Raising a lower bound with cutting planes, one fixed square at a time: 6 electrons in 5 orbitals of the cyclopentadienide ion with its C5–H10 bond stretched to 2.35 Å

The cyclopentadienide ion (C₅H₅⁻, SMILES c1cc[cH-]c1, with its heavy atoms numbered from the left), with its C5–H10 bond stretched from 1.09 to 2.35 Å. Bond lengths in Å: C3–C4, C4–C5, C1–C5 1.39. We keep 6 electrons in 5 delocalized RHF/6-31G orbitals, named by their main parts, and freeze the other 30. Filled in the mean field: 1 = π(C1–C5–C4) + π(C3–C4), 2 = σ(C5–H10), 3 = π(C1–C5–C4) − π(C3–C4). Empty: 4 = σ*(C5–H10), 5 = π*(C3–C4–C5).

Let a_p and b_p remove an up and a down electron from orbital p, and E_pq = a_p†a_q + b_p†b_q. Then H = Σ h_pq E_pq + ½ Σ (pq|rs) (E_pq E_rs − δ_qr E_ps) is defined by these rounded integrals, with h_pq = h_qp and (pq|rs) = (qp|rs) = (rs|pq). Any others are set to zero. That can drop small repulsion integrals, apart from their mean field, which we add to h. With that and the rounding, this H is only a model of the active space. Energies are in millihartree.
h11 = −1676, h22 = −1424, h33 = −1406, h44 = −1471, h55 = −1179, h13 = −95, h15 = −3, h24 = −236, h35 = −101
(11|11) = 411, (11|22) = 224, (11|33) = 321, (11|44) = 317, (11|55) = 389, (22|22) = 439, (22|33) = 199, (22|44) = 410, (22|55) = 199, (33|33) = 344, (33|44) = 276, (33|55) = 339, (44|44) = 520, (44|55) = 280, (55|55) = 418
(12|12) = 4, (13|13) = 70, (14|14) = 8, (15|15) = 80, (23|23) = 4, (24|24) = 142, (25|25) = 3, (34|34) = 7, (35|35) = 72, (45|45) = 7
(11|13) = 5, (11|15) = −37, (11|24) = 81, (11|35) = 32, (22|13) = 47, (22|15) = 18, (22|24) = −52, (22|35) = 43, (33|13) = −2, (33|15) = 31, (33|24) = 68, (33|35) = −19, (44|13) = 81, (44|15) = 39, (44|24) = 67, (44|35) = 73, (55|13) = −31, (55|15) = −28, (55|24) = 69, (55|35) = −11
(12|14) = 5, (12|23) = 3, (12|25) = 3, (12|34) = 5, (12|45) = 4, (13|15) = 25, (13|24) = 29, (13|35) = 55, (14|23) = 5, (14|25) = 4, (14|34) = 7, (14|45) = 7, (15|24) = 17, (15|35) = −15, (23|25) = 3, (23|34) = 5, (23|45) = 4, (24|35) = 26, (25|34) = 4, (25|45) = 4, (34|45) = 7

E₀ is the lowest energy of this finite-basis H for 6 electrons with total spin 0. ⟨H⟩ is linear in the moments γ_pq = ⟨E_pq⟩ and Γ(pq|rs) = ⟨E_pq E_rs⟩ − δ_qr γ_ps, the spin-free one- and two-electron reduced density matrices (RDMs). As H is real, we can take the state to be real, with γ_pq = γ_qp and Γ(pq|rs) = Γ(rs|pq) = Γ(qp|sr). Minimizing ⟨H⟩ over all values of the moments that meet a chosen set of necessary conditions is a semidefinite program, and gives a lower bound (the variational 2-RDM method, or bootstrap).

Our operators are the excitations E_pq, the triplet excitations M_pq = √6 b_p†a_q, the singlet pairs S_pq = b_q a_p + b_p a_q, the triplet pairs T_pq = √6 a_q a_p, the hole pairs S† and T†, and c_p = √2 a_p and c†. The square roots only clear fractions. Averaging a state over all directions of its spin leaves γ and Γ unchanged, so we always do so, for trial states too. Then γ and Γ determine the averages of our operators' products. Normal ordering gives
⟨S_pq†S_rs⟩ = Γ(pr|qs) + Γ(ps|qr)
For holes, add 2δ_pq w_rs + 2δ_rs w_pq − δ_ps w_rq − δ_rq w_ps to each Γ(pq|rs), where w = δ − γ.

The N-representability conditions that we impose are:
- Sum rules, two for the number of electrons and one for the total spin: Σ γ_pp = 6, Σ_r Γ(pq|rr) = 5γ_pq and Σ_r Γ(pr|rq) = −γ_pq.
- Box bounds: 0 ≤ γ_pp ≤ 2, 0 ≤ Γ(pp|qq) ≤ 4, and any other γ is within ±1 and Γ within ±2.
- ⟨A†A⟩ ≥ 0 for each single operator A above.
- The square O†O has ⟨O†O⟩ ≥ 0 for every real combination O of the operators in a chosen basis, so that their moment matrix ⟨A†B⟩ is positive semidefinite. It has a block for each type of operator, and the constant 1 counts as type E. Complete blocks give the P (S, T), Q (S†, T†) and G (E, M) conditions.

This H is small enough to diagonalize, so we do that first. To make a trial state, we take the main kets of the exact lowest state, and optimize and round their amplitudes. This trial state, which we don't normalize, gives an upper bound. In its kets, pq creates the singlet pair a_p†b_q† + a_q†b_p†, and pp creates a_p†b_p†.
ψ = 200|11 22 33⟩ − 46|11 33 44⟩ − 17|11 22 55⟩ − 16|22 33 55⟩ + 13|11 24 33⟩ − 5|13 22 55⟩ − 4|11 24 35⟩ + 4|11 44 55⟩ + 4|33 44 55⟩ − 3|11 22 35⟩ + 3|11 35 44⟩ + 2|11 23 45⟩ + 2|12 33 45⟩ − 2|15 22 33⟩ − 2|15 24 33⟩ + 2|15 33 44⟩ + |13 22 44⟩ − |24 33 55⟩
Its energy is U ≈ −5047.017, and its correlation energy, counted from its first ket, is 49. The orbitals hold 1.98, 1.89, 1.98, 0.11 and 0.03 electrons, each rounded separately. By the gap we mean U minus the lower bound, and by a gain or loss a rise or fall of the lower bound. We also solve with complete blocks beforehand, and use that bound and E₀ to judge our progress and decide when to stop.

We start with these operators in the basis:
Complete blocks: E, M
The bound is then −5058.16.

Instead of enlarging the basis, we now add cutting planes: single conditions ⟨O†O⟩ ≥ 0, in which O has up to 4 terms with fixed coefficients. The most violated cut on a few operators is the lowest eigenvector of their moment matrix at the minimizer. We also try 1 − θ times that matrix plus θ times the trial state's, which favours an O that nearly annihilates ψ. The eigenvectors are scaled and rounded to integers.

If the square averages to −v at the minimizer and to s in ψ, then moving the minimizer a fraction v/(v + s) of the way to ψ satisfies the cut. So its gain has the ceiling gap × v/(v + s). At each step we search all the operators, in the basis or not, for small sets that give a violated cut, and shortlist up to ten by cheap estimates that use ψ. We make their cuts for θ = 0, 0.5, 0.8 and 0.95, and discard any that the minimizer satisfies. We try the rest by solving again, and keep the best. Those that we show or work through are picked afterwards: the winner, and a random sample that favours cuts from the same set. Choices are made before rounding, and ties or very near ties are broken arbitrarily. Gains, losses and computed bounds follow from the rounded gaps, so a very small gain or loss shows as zero. Moments, matrix entries, weights and other diagnostics are each rounded from unrounded values, so they can disagree in the last digits, or show as zero when small. Numbers are computed in floating point unless they are called proved. Proved bounds are rounded outwards, and the windows between them come from the printed numbers, as do percentages. By the minimizer we mean the optimal moments, taken near their analytic centre if they aren't unique.

Steps 1 to 5, showing only what we keep:
step | gap | θ | O | ⟨O†O⟩ | in ψ | ceiling | gain
1 | 11.14 | 0.5 | 5 S33† + 4 S11† + S55† | −5.4 | 0.26 | 10.6 | 3.70
2 | 7.44 | 0.8 | 9 S22† + 2 S44† | −4.8 | 0.16 | 7.2 | 0.86
3 | 6.58 | 0.8 | 18 T14† + 16 T34† + 5 T25† + T45† | −18 | 10 | 4.2 | 0.35
4 | 6.23 | 0 | 3 S15† − 2 S35† | −0.065 | 0.0008 | 6.2 | 0.36
5 | 5.87 | 0.5 | 11 S55 + S11 + S33 | −2.4 | 0.79 | 4.4 | 0.34

The dual solution is a certificate: it writes ⟨H⟩ as the bound plus nonnegative terms, such as weighted squares. A term's slack is its value in ψ, so the slacks add up to the gap and show where the bound, or ψ, falls short. In a tight certificate, an operator's square can therefore have a large weight only if the operator nearly annihilates ψ. A certificate's split into squares isn't unique, so squares that we quote in different places can come from different splits.

Step 6. The gap is 5.53. We try 15 cuts, and show 3.
Slack in each block or other part of the certificate, leaving out any that rounds to zero: single operators 0.1, E 2.9, M 1.4, cuts 1.1.
The minimizer has γ44 = 0.135 (0.112 in ψ) and Γ(24|42) = −0.004 (0.010 in ψ; coefficient 142 in ⟨H⟩, counting every term with this moment). For A = S24† and B = S22†,
⟨A†A⟩ = 2 − γ22 − γ44 + Γ(22|44) + Γ(24|42) = 0.0183
⟨A†B⟩ = −2γ24 + 2Γ(22|24) = 0.07254, ⟨B†B⟩ = 4 − 4γ22 + 2Γ(22|22) = 0.211
In ψ, these entries are 0.0220; 0.0595, 0.201.
θ | O | ⟨O†O⟩ | in ψ | ceiling | gain
0 | 3A − B | −0.060 | 0.042 | 3.3 | 0.13
0.5 | 4 S22† + 3 S11† + S44† | −2.1 | 0.28 | 4.9 | 0.08
0.95 | 25 S11† + 21 S22† + 5 S44† + 2 S55† | −117 | 0.8 | 5.5 | 0.10
We keep the square of 3 S24† − S22†. Since S24† puts an electron into the nearly full σ(C5–H10), it nearly annihilates ψ, and its square averages to only 0.022 there.

Step 7. The gap is 5.40. We try 21 cuts, and show 8.
Terms with most slack, taking at most one from each block: the square of E35 + 0.76 E24 + 0.75 E13 − 0.86 + … with weight 69 has 1.3; the square of M34 + 0.94 M14 − 0.37 M32 − 0.37 M12 + … with weight 10 has 0.9; the square of T14† + 0.89 T34† + 0.28 T25† + 0.06 T45† with weight 13 has 0.39.
The minimizer has Γ(12|32) = 0.026 (0.002 in ψ; coefficient 6 in ⟨H⟩) and Γ(11|33) = 3.914 (3.933 in ψ). For A = S13†, B = S24† and C = S22†,
⟨A†A⟩ = 2 − γ11 − γ33 + Γ(11|33) + Γ(13|31) = 0.00265
⟨A†B⟩ = Γ(12|34) + Γ(14|32) = −0.0035, ⟨B†B⟩ = 2 − γ22 − γ44 + Γ(22|44) + Γ(24|42) = 0.02027
⟨A†C⟩ = 2Γ(12|32) = 0.0529, ⟨B†C⟩ = −2γ24 + 2Γ(22|24) = 0.0657, ⟨C†C⟩ = 4 − 4γ22 + 2Γ(22|22) = 0.212
In ψ, these entries are 0.0024; 0.0012, 0.022; 0.00425, 0.0595, 0.2008.
θ | O | ⟨O†O⟩ | in ψ | ceiling | gain
0 | 3A + 2B − C | −0.31 | 0.061 | 4.5 | 0.04
0.5 | 2A + 2B − C | −0.20 | 0.053 | 4.3 | 0.04
0.8 | 4A + 3B − C | −0.46 | 0.075 | 4.6 | 0.04
0.95 | 6A + 3B − C | −0.67 | 0.12 | 4.6 | 0.04
0.95 | 19 S11† − 18 S13† + 2 S55† + S22† | −9.2 | 0.11 | 5.3 | 0.12
0.95 | 13 S22† + 3 S44† + 2 S11† | −4.8 | 0.38 | 5.0 | 0.08
0 | 4 S22† + 3 S33† + S44† | −1.3 | 0.30 | 4.4 | 0.04
0.5 | 2 T24† + T15† + T35† | −0.054 | 0.0047 | 5.0 | 0.07
We keep the square of 19 S11† − 18 S13† + 2 S55† + S22†. To see why S11† and S55† go together, note that S11†|22 33 55⟩ = S55†|11 22 33⟩. These kets have amplitudes −16 and 200 in ψ, so they cancel in S11† + 0.08 S55†. Its square averages to 0.00001 in ψ, against 0.025 for S11† alone.

Step 8. The gap is 5.28. We try 11 cuts, and show 4.
The minimizer has Γ(12|32) = −0.021 (0.002 in ψ; coefficient 6 in ⟨H⟩) and Γ(14|34) = −0.07 (−0.01 in ψ; coefficient 14 in ⟨H⟩). For A = S13†, B = S22† and C = S44†,
⟨A†A⟩ = 2 − γ11 − γ33 + Γ(11|33) + Γ(13|31) = 0.00
⟨A†B⟩ = 2Γ(12|32) = −0.041, ⟨B†B⟩ = 4 − 4γ22 + 2Γ(22|22) = 0.21
⟨A†C⟩ = 2Γ(14|34) = −0.13, ⟨B†C⟩ = 2Γ(24|24) = −0.89, ⟨C†C⟩ = 4 − 4γ44 + 2Γ(44|44) = 3.71
In ψ, these entries are 0.0024; 0.0042, 0.201; −0.0185, −0.8645, 3.753.
θ | O | ⟨O†O⟩ | in ψ | ceiling | gain
0 | 4A + 4B + C | −2.4 | 0.08 | 5.1 | 0.19
0.5 | 32 S11† + 3 S55† + S44† | −7.5 | 4.5 | 3.3 | 0.06
0.5 | 13 S22† + 3 S44† | −0.14 | 0.28 | 1.76 | 0.03
0.95 | T13† + T15† + T24† | −0.042 | 0.0012 | 5.1 | 0.03
We keep the square of 4 S13† + 4 S22† + S44†. Note that S22†|11 33 44⟩ = S44†|11 22 33⟩. These kets have amplitudes −46 and 200 in ψ, so they cancel in S22† + 0.23 S44†. Its square averages to 0.0017 in ψ, against 0.20 for S22† alone.

Step 9. The gap is 5.09. We try 16 cuts, and show 8.
The minimizer has Γ(14|14) = −0.12 (0.00 in ψ; coefficient 8 in ⟨H⟩) and Γ(34|34) = −0.08 (0.00 in ψ; coefficient 7 in ⟨H⟩). For A = S11†, B = S33†, C = S55† and D = S44†,
⟨A†A⟩ = 4 − 4γ11 + 2Γ(11|11) = 0.0422
⟨A†B⟩ = 2Γ(13|13) = 0.0264, ⟨B†B⟩ = 4 − 4γ33 + 2Γ(33|33) = 0.0333
⟨A†C⟩ = 2Γ(15|15) = −0.3754, ⟨B†C⟩ = 2Γ(35|35) = −0.347, ⟨C†C⟩ = 4 − 4γ55 + 2Γ(55|55) = 3.91
⟨A†D⟩ = 2Γ(14|14) = −0.23, ⟨B†D⟩ = 2Γ(34|34) = −0.154, ⟨C†D⟩ = 2Γ(45|45) = 0.02, ⟨D†D⟩ = 4 − 4γ44 + 2Γ(44|44) = 3.70
In ψ, these entries are 0.0253; 0.0266, 0.0282; −0.315, −0.3311, 3.922; 0, 0, 0.00, 3.75.
θ | O | ⟨O†O⟩ | in ψ | ceiling | gain
0 | 11A + 10B + 2C + D | −4.9 | 4.1 | 2.77 | 0.21
0.5 | 16A + 16B + 3C + D | −10 | 4.3 | 3.6 | 0.34
0.8 | 37B + 33A + 6C + D | −29 | 4.3 | 4.4 | 0.42
0.95 | 40A + 40B + 7C | −7.7 | 1.1 | 4.5 | 0.04
0 | 29 S11† + 3 S55† + 2 S44† | −6.4 | 17 | 1.39 | 0.02
0.8 | 9 S22† + 3 S33† + 2 S44† | −2.8 | 0.41 | 4.4 | 0.08
0.95 | 11 S33† + 9 S22† + 2 S44† + S55† | −13 | 0.2 | 5.0 | 0.13
0.95 | T15† + T24† | −0.016 | 0.0012 | 4.7 | 0.05
We keep the square of 37 S33† + 33 S11† + 6 S55† + S44†. Note that S33†|11 22 55⟩ = S55†|11 22 33⟩. These kets have amplitudes −17 and 200 in ψ, so they cancel in S33† + 0.085 S55†. Its square averages to 0.00023 in ψ, against 0.028 for S33† alone.

Step 10. The gap is 4.67. We try 19 cuts, and show 6.
The minimizer has Γ(23|23) = −0.025 (0.000 in ψ; coefficient 4 in ⟨H⟩) and Γ(22|22) = 1.864 (1.876 in ψ). For A = S22†, B = S33† and C = S44†,
⟨A†A⟩ = 4 − 4γ22 + 2Γ(22|22) = 0.213
⟨A†B⟩ = 2Γ(23|23) = −0.050, ⟨B†B⟩ = 4 − 4γ33 + 2Γ(33|33) = 0.043
⟨A†C⟩ = 2Γ(24|24) = −0.890, ⟨B†C⟩ = 2Γ(34|34) = −0.03, ⟨C†C⟩ = 4 − 4γ44 + 2Γ(44|44) = 3.70
In ψ, these entries are 0.2008; 0, 0.028; −0.8645, 0, 3.753.
θ | O | ⟨O†O⟩ | in ψ | ceiling | gain
0 | 4A + 3B + C | −1.0 | 0.30 | 3.6 | 0.06
0.5 | 4A + 2B + C | −0.76 | 0.16 | 3.9 | 0.08
0.8 | 9A + 3B + 2C | −2.7 | 0.41 | 4.1 | 0.09
0.95 | 13A + 3C + B | −1.6 | 0.31 | 3.9 | 0.13
0.95 | 9 S13† − 9 S33† − S55† | −1.1 | 0.05 | 4.5 | 0.09
0.8 | 9 S22† + 9 S33† + 2 S44† + S55† | −11 | 0.4 | 4.5 | 0.15
We keep the square of 9 S22† + 9 S33† + 2 S44† + S55†. Since S33† puts an electron into the nearly full orbital 3, it nearly annihilates ψ, and its square averages to only 0.028 there.

Step 11. The gap is 4.52. We try 16 cuts, and show 9.
The minimizer has Γ(22|22) = 1.864 (1.876 in ψ) and γ24 = 0.088 (0.093 in ψ; coefficient −472 in ⟨H⟩). For A = S22†, B = S24† and C = S44†,
⟨A†A⟩ = 4 − 4γ22 + 2Γ(22|22) = 0.21184
⟨A†B⟩ = −2γ24 + 2Γ(22|24) = 0.0663, ⟨B†B⟩ = 2 − γ22 − γ44 + Γ(22|44) + Γ(24|42) = 0.0207
⟨A†C⟩ = 2Γ(24|24) = −0.88743, ⟨B†C⟩ = −2γ24 + 2Γ(24|44) = −0.2376, ⟨C†C⟩ = 4 − 4γ44 + 2Γ(44|44) = 3.697
In ψ, these entries are 0.200845; 0.0595, 0.022; −0.86454, −0.24556, 3.7528.
θ | O | ⟨O†O⟩ | in ψ | ceiling | gain
0 | 5A − 4B + C | −0.30 | 0.065 | 3.7 | 0.31
0.5 | 5A − 3B + C | −0.26 | 0.015 | 4.3 | 0.40
0.8 | 21A − 12B + 4C | −4.1 | 0.13 | 4.4 | 0.39
0.95 | 10A − 5B + 2C | −0.89 | 0.025 | 4.4 | 0.38
0.95 | 34 S11† + 26 S22† + 6 S44† + 3 S55† | −59 | 1.4 | 4.4 | 0.08
0 | 2 S13† + 2 S24† − S22† | −0.13 | 0.053 | 3.2 | 0.05
0.5 | 9 S13† − 9 S33† − S55† | −1.0 | 0.05 | 4.3 | 0.07
0 | 2 T15† + 2 T24† + T13† | −0.14 | 0.005 | 4.4 | 0.06
0.5 | T15† + T24† | −0.018 | 0.0012 | 4.2 | 0.03
We keep the square of 5 S22† − 3 S24† + S44†.

Step 12. The gap is 4.12. We try 14 cuts, and show 6.
The minimizer has Γ(14|14) = −0.07 (0.00 in ψ; coefficient 8 in ⟨H⟩). For A = S11†, B = S22†, C = S44† and D = S55†,
⟨A†A⟩ = 4 − 4γ11 + 2Γ(11|11) = 0.047
⟨A†B⟩ = 2Γ(12|12) = −0.002, ⟨B†B⟩ = 4 − 4γ22 + 2Γ(22|22) = 0.205
⟨A†C⟩ = 2Γ(14|14) = −0.145, ⟨B†C⟩ = 2Γ(24|24) = −0.867, ⟨C†C⟩ = 4 − 4γ44 + 2Γ(44|44) = 3.72
⟨A†D⟩ = 2Γ(15|15) = −0.388, ⟨B†D⟩ = 2Γ(25|25) = −0.084, ⟨C†D⟩ = 2Γ(45|45) = −0.01, ⟨D†D⟩ = 4 − 4γ55 + 2Γ(55|55) = 3.89
In ψ, these entries are 0.0253; 0, 0.201; 0, −0.8645, 3.75; −0.315, 0, 0.00, 3.92.
θ | O | ⟨O†O⟩ | in ψ | ceiling | gain
0 | 7A + 7B + 2C + D | −4.1 | 1.4 | 3.1 | 0.08
0.5 | 8A + 8B + 2C + D | −5.3 | 0.70 | 3.6 | 0.10
0.8 | 12A + 12B + 3C + D | −11 | 0.5 | 3.9 | 0.09
0.95 | 23A + 17B + 4C + 2D | −29 | 0.6 | 4.0 | 0.09
0.5 | 3 S13† + 3 S24† − S22† | −0.21 | 0.059 | 3.2 | 0.03
0.5 | T15† + T24† | −0.017 | 0.0012 | 3.8 | 0.04
We keep the square of 8 S11† + 8 S22† + 2 S44† + S55†.

Step 13. The gap is 4.02. We try 18 cuts, and show 9.
Terms with most slack: the square of E35 + 0.77 E24 + 0.65 E44 + 0.61 E13 + … with weight 75 has 1.1; the square of M34 + 0.8 M14 − 0.63 M12 − 0.58 M32 + … with weight 6.0 has 0.43.
The minimizer has Γ(14|34) = −0.08 (−0.01 in ψ; coefficient 14 in ⟨H⟩) and Γ(11|33) = 3.911 (3.933 in ψ). For A = S13†, B = S24†, C = S11† and D = S44†,
⟨A†A⟩ = 2 − γ11 − γ33 + Γ(11|33) + Γ(13|31) = 0.0067
⟨A†B⟩ = Γ(12|34) + Γ(14|32) = −0.0047, ⟨B†B⟩ = 2 − γ22 − γ44 + Γ(22|44) + Γ(24|42) = 0.021
⟨A†C⟩ = −2γ13 + 2Γ(11|13) = −0.0037, ⟨B†C⟩ = 2Γ(12|14) = −0.0174, ⟨C†C⟩ = 4 − 4γ11 + 2Γ(11|11) = 0.044
⟨A†D⟩ = 2Γ(14|34) = −0.166, ⟨B†D⟩ = −2γ24 + 2Γ(24|44) = −0.25, ⟨C†D⟩ = 2Γ(14|14) = −0.06, ⟨D†D⟩ = 4 − 4γ44 + 2Γ(44|44) = 3.71
In ψ, these entries are 0.002402; 0.0012, 0.022; −0.00739, 0, 0.0253; −0.0185, −0.2456, 0, 3.75.
θ | O | ⟨O†O⟩ | in ψ | ceiling | gain
0 | 7A + 7B + 3C + D | −2.1 | 1.3 | 2.48 | 0.09
0.5 | 9A + 9B + 4C + D | −3.6 | 1.0 | 3.1 | 0.09
0.8 | 15A + 10B + 5C + D | −5.9 | 0.91 | 3.5 | 0.08
0.95 | 40A + 11C + 8B + D | −6.8 | 0.92 | 3.5 | 0.02
0.5 | 17 S44 + 9 S55 + 4 S22 + S11 | −6.2 | 3.3 | 2.62 | 0.02
0.95 | 36 S13† + 8 S24† + S44† | −4.9 | 3.7 | 2.29 | 0.01
0.95 | T13† + T15† + T24† | −0.020 | 0.0012 | 3.8 | 0.01
0.95 | 2 T15† − 2 T35† + T13† | −0.037 | 0.0011 | 3.9 | 0.01
0.8 | 3 T15† − 2 T35† | −0.035 | 0.0024 | 3.8 | 0.01
We keep the square of 9 S13† + 9 S24† + 4 S11† + S44†. Note that S24†|11 24 33⟩ = −S44†|11 22 33⟩. These kets have amplitudes 13 and 200 in ψ, so they cancel in S24† + 0.065 S44†. Its square averages to 0.0059 in ψ, against 0.022 for S24† alone.

Step 14. The gap is 3.93. We try 16 cuts, and show 8.
Slack by part: single operators 0.10, E 2.50, M 0.83, cuts 0.50.
The minimizer has Γ(11|33) = 3.911 (3.933 in ψ) and Γ(14|34) = −0.09 (−0.01 in ψ; coefficient 14 in ⟨H⟩). For A = S13†, B = S44† and C = S55†,
⟨A†A⟩ = 2 − γ11 − γ33 + Γ(11|33) + Γ(13|31) = 0.00648
⟨A†B⟩ = 2Γ(14|34) = −0.1766, ⟨B†B⟩ = 4 − 4γ44 + 2Γ(44|44) = 3.713
⟨A†C⟩ = 2Γ(15|35) = 0.0906, ⟨B†C⟩ = 2Γ(45|45) = −0.02, ⟨C†C⟩ = 4 − 4γ55 + 2Γ(55|55) = 3.90
In ψ, these entries are 0.0024; −0.0185, 3.75; 0.092, 0.00, 3.92.
θ | O | ⟨O†O⟩ | in ψ | ceiling | gain
0 | 37A + 2B − C | −5.1 | 13 | 1.11 | 0.02
0.5 | 36A + B − C | −3.2 | 2.8 | 2.10 | 0.02
0.8 | 40A + B − C | −3.4 | 2.7 | 2.19 | 0.02
0.8 | 10 S13† − 9 S33† − 3 S24† − S55† | −2.0 | 0.18 | 3.6 | 0.07
0 | 4 S15† + 4 S24† + 2 S33† − S22† | −0.26 | 0.15 | 2.49 | 0.02
0.95 | 2 T15† + 2 T24† + T13† | −0.081 | 0.0050 | 3.7 | 0.02
0.5 | T15† + T24† | −0.012 | 0.0012 | 3.6 | 0.02
0 | 2 T15† − T35† | −0.012 | 0.0012 | 3.6 | 0.01
We keep the square of 10 S13† − 9 S33† − 3 S24† − S55†.

Step 15. The gap is 3.86. We try 11 cuts, and show 6.
The minimizer has Γ(15|15) = −0.187 (−0.158 in ψ; coefficient 80 in ⟨H⟩) and Γ(35|35) = −0.192 (−0.166 in ψ; coefficient 72 in ⟨H⟩). For A = S11†, B = S13†, C = S33† and D = S55†,
⟨A†A⟩ = 4 − 4γ11 + 2Γ(11|11) = 0.0419
⟨A†B⟩ = −2γ13 + 2Γ(11|13) = −0.0042, ⟨B†B⟩ = 2 − γ11 − γ33 + Γ(11|33) + Γ(13|31) = 0.007
⟨A†C⟩ = 2Γ(13|13) = 0.0290, ⟨B†C⟩ = −2γ13 + 2Γ(13|33) = −0.0021, ⟨C†C⟩ = 4 − 4γ33 + 2Γ(33|33) = 0.046
⟨A†D⟩ = 2Γ(15|15) = −0.374, ⟨B†D⟩ = 2Γ(15|35) = 0.093, ⟨C†D⟩ = 2Γ(35|35) = −0.384, ⟨D†D⟩ = 4 − 4γ55 + 2Γ(55|55) = 3.90
In ψ, these entries are 0.0253; −0.0074, 0.0024; 0.0266, −0.00785, 0.0282; −0.315, 0.0924, −0.3311, 3.922.
θ | O | ⟨O†O⟩ | in ψ | ceiling | gain
0 | 9A − 9B + 9C + 2D | −1.6 | 0.41 | 3.1 | 0.22
0.5 | 5A − 5B + 5C + D | −0.47 | 0.027 | 3.7 | 0.25
0.95 | 12A − 10B + 9C + 2D | −1.8 | 0.05 | 3.8 | 0.24
0.8 | 2 T15† − 2 T35† + T13† | −0.049 | 0.0011 | 3.8 | 0.01
0.8 | T15† + T24† | −0.010 | 0.0012 | 3.4 | 0.02
0.8 | T15† − T35† | −0.0080 | 0.00028 | 3.7 | 0.01
We keep the square of 5 S11† − 5 S13† + 5 S33† + S55†.

Step 16. The gap is 3.61. We try 19 cuts, and show 7.
The minimizer has Γ(11|33) = 3.911 (3.933 in ψ) and Γ(14|32) = 0.012 (0.001 in ψ; coefficient 10 in ⟨H⟩). For A = S13†, B = S24† and C = S55†,
⟨A†A⟩ = 2 − γ11 − γ33 + Γ(11|33) + Γ(13|31) = 0.0043
⟨A†B⟩ = Γ(12|34) + Γ(14|32) = 0.0128, ⟨B†B⟩ = 2 − γ22 − γ44 + Γ(22|44) + Γ(24|42) = 0.021
⟨A†C⟩ = 2Γ(15|35) = 0.085, ⟨B†C⟩ = 2Γ(25|45) = −0.01, ⟨C†C⟩ = 4 − 4γ55 + 2Γ(55|55) = 3.90
In ψ, these entries are 0.002402; 0.0012, 0.022; 0.0924, 0, 3.92.
θ | O | ⟨O†O⟩ | in ψ | ceiling | gain
0 | 32A − 17B − C | −5.3 | 5.5 | 1.77 | 0.01
0.5 | 35A − 11B − C | −4.3 | 2.1 | 2.43 | 0.02
0.8 | 39A − 6B − C | −1.5 | 0.60 | 2.58 | 0.01
0.5 | 17 S44 + 9 S55 + 4 S22 + S11 | −10 | 3.3 | 2.71 | 0.05
0.5 | 9 S44 + 3 S55 + 2 S22 | −1.1 | 0.64 | 2.28 | 0.02
0.5 | 31 S11† + 22 S24† + 3 S55† + 2 S44† | −14 | 5.1 | 2.65 | 0.01
0.95 | 3 S12† − 2 S23† | −0.012 | 0.010 | 1.97 | 0.01
We keep the square of 17 S44 + 9 S55 + 4 S22 + S11. Note that S55|22 33 55⟩ = S11|11 22 33⟩. These kets have amplitudes −16 and 200 in ψ, so they cancel in S55 + 0.08 S11. Its square averages to 0.033 in ψ, against 0.058 for S55 alone.

Step 17, showing only what we keep:
step | gap | θ | O | ⟨O†O⟩ | in ψ | ceiling | gain
17 | 3.56 | 0.5 | 11 S55 + S11 + S33 + S44 | −0.45 | 1.0 | 1.10 | 0.05

With 17 cuts, the bound is −5050.53 and the gap is 3.51. We stop here to keep the program small. These are the cuts' weights in the final certificate, and what each is now worth:
step | gain when added | weight now | loss if removed now
1 | 3.70 | 0 | 0.00
2 | 0.86 | 0 | 0.00
3 | 0.35 | 0.011 | 0.02
4 | 0.36 | 15 | 0.67
5 | 0.34 | 0.11 | 0.03
6 | 0.13 | 0 | 0.00
7 | 0.12 | 0.001 | 0.00
8 | 0.19 | 0.52 | 0.48
9 | 0.42 | 0.0063 | 0.04
10 | 0.15 | 0.053 | 0.32
11 | 0.40 | 2.1 | 0.33
12 | 0.10 | 0.070 | 0.29
13 | 0.09 | 0.022 | 0.03
14 | 0.07 | 0 | 0.00
15 | 0.25 | 1.3 | 0.34
16 | 0.05 | 0 | 0.00
17 | 0.05 | 0.20 | 0.05
Putting the cuts' terms into the basis instead (18 more operators), so that the solver can choose the coefficients, leaves a gap of 2.809.

For comparison, we can always take the most violated cut that we find, with θ = 0. To offset the factors √6, we divide the violations in blocks M, T and T† by 3 before comparing them. That gives these cuts and gaps: 3 S22† + 2 S11† + 2 S33† + S44† → 10.81; 3 S13† + 3 S22† + S44† → 9.12; 4 S11† + 4 S33† + S55† → 6.54; 7 S11† + 7 S22† + 2 S44† + S55† → 6.37; 7 S22† + 7 S33† + 2 S44† + S55† → 6.15; 10 S11† + 9 S33† + 2 S55† + S44† → 6.04; 9 S11† + 9 S24† − 3 S22† + S55† → 6.01; 2 S13† + 2 S24† − S22† → 5.97; 5 S22† − 3 S24† + S44† → 5.53; 10 S55 + 2 S24 + S11 + S33 → 5.42. After as many cuts, the search above had 4.52.

Completing every block, which gives all of P, Q and G, would leave a gap of 2.450. Adding the T1 and T2 conditions as well, ⟨O†O + OO†⟩ ≥ 0 for every cubic O, would leave 0.313.

The sum-of-squares certificate for the conditions that we chose, rounded to rational numbers and verified in exact arithmetic, proves E₀ ≥ −5050.54.

With the trial state, we have proved −5050.54 ≤ E₀ ≤ −5047.01, a window of 3.53, or 7.2% of ψ's correlation energy. Our earlier diagonalization gave E₀ ≈ −5047.32, so the lower bound is off by 3.22 and the upper by 0.31.